Four strictly correlated electrons in a row of two model atoms

On a continuous line, the density ρ is a sum of normalized peaks, with weights 2.9 for exp(−2|x|) and 1.1 for exp(−|x − 3|). Pairs at distance d repel with w = 1/d. V is the least mean repulsion of any plan, a joint distribution of the four positions with density ρ.

Bounds on the repulsion are rounded outwards (lower ones down, upper ones up), but the terms of a sum to the nearest. Gaps come from the printed numbers.

Let N(x) be the mean number to the left of x. For falling, convex w, Seidl's plan is optimal (Colombo, De Pascale and Di Marino): draw t uniformly from (0, 1), and put the electrons where N(x) = t, t + 1, t + 2 and t + 3. It keeps the count in every interval as steady as whole numbers allow. Here the electrons' territories meet at x = −0.20, 0.22 and 1.69.

To bound its energy, cut t into K equal slices. Since w is convex, a pair's mean repulsion in a slice is at least w at its mean distance (Jensen), and at most the chord of w there, drawn across all distances that the positions' ranges allow (w at the least, if they are unbounded). For K = 5, with the chords from unrounded positions:
t | ranges of the positions | mean positions | repulsion ≥ | ≤
0 to 0.2 | −∞ to −1.02, −0.20 to −0.11, 0.22 to 0.34, 1.69 to 2.43 | −1.541, −0.150, 0.276, 2.082 | 0.719 + 0.550 + 0.276 + 2.347 + 0.448 + 0.554 ≥ 4.89 | 5.95
0.2 to 0.4 | −1.02 to −0.66, −0.11 to −0.03, 0.34 to 0.49, 2.43 to 2.91 | −0.818, −0.065, 0.410, 2.689 | 1.328 + 0.814 + 0.285 + 2.105 + 0.363 + 0.439 ≥ 5.33 | 5.63
0.4 to 0.6 | −0.66 to −0.46, −0.03 to 0.04, 0.49 to 0.70, 2.91 to 3.32 | −0.55, 0.01, 0.59, 3.11 | 1.7857 + 0.8772 + 0.2732 + 1.7241 + 0.3226 + 0.3968 ≥ 5.37 | 5.64
0.6 to 0.8 | −0.46 to −0.31, 0.04 to 0.12, 0.70 to 1.05, 3.32 to 4.01 | −0.38, 0.08, 0.86, 3.63 | 2.174 + 0.806 + 0.249 + 1.282 + 0.282 + 0.361 ≥ 5.15 | 5.44
0.8 to 1 | −0.31 to −0.20, 0.12 to 0.22, 1.05 to 1.69, 4.01 to ∞ | −0.251, 0.171, 1.340, 5.013 | 2.370 + 0.629 + 0.190 + 0.855 + 0.207 + 0.272 ≥ 4.52 | 5.07

Averaging over the slices, with the last upper bound standing for V in gap/V:
K | V ≥ | V ≤ | gap/V | time
1 | 4.50 | no bound | – | 0.01 s
2 | 4.90 | 8.11 | 63% | 0.01 s
5 | 5.052 | 5.546 | 9.7% | 0.02 s
20 | 5.094 | 5.136 | 0.82% | 0.08 s
100 | 5.0981 | 5.1016 | 0.069% | 0.3 s
500 | 5.09854 | 5.09891 | 0.0073% | 2 s

The dual certificate is the Kantorovich potential u, whose slope at x is the leftward force from the other electrons when one is at x. With u(−∞) = 0, uncertified and from unrounded positions:
x | ρ | N(x) | the others | u′ | u
−2 | 0.057 | 0.030 | −0.2, 0.2, 1.8 | 0.57 | 1.27
−1 | 0.40 | 0.206 | −0.1, 0.3, 2.4 | 1.88 | 2.32
0 | 2.9 | 1.477 | −0.6, 0.6, 3.1 | 0.21 | 6.17
1 | 0.47 | 2.778 | −0.3, 0.1, 3.9 | −1.73 | 2.61
2 | 0.26 | 3.076 | −1.5, −0.2, 0.3 | −0.63 | 1.64
3 | 0.56 | 3.446 | −0.6, 0.0, 0.5 | −0.35 | 1.18
4 | 0.20 | 3.797 | −0.3, 0.1, 1.0 | −0.23 | 0.89
5 | 0.075 | 3.925 | −0.2, 0.2, 1.4 | −0.16 | 0.69
6 | 0.027 | 3.973 | −0.2, 0.2, 1.6 | −0.11 | 0.56
7 | 0.010 | 3.990 | −0.2, 0.2, 1.7 | −0.08 | 0.47

Moving the peaks, with their shapes fixed (K = 200):
centres | V ≥ | V ≤
0, 1.5 | 6.2611 | 6.2626
0, 2.25 | 5.5560 | 5.5575
0, 4.5 | 4.6080 | 4.6092
0, 6 | 4.3801 | 4.3812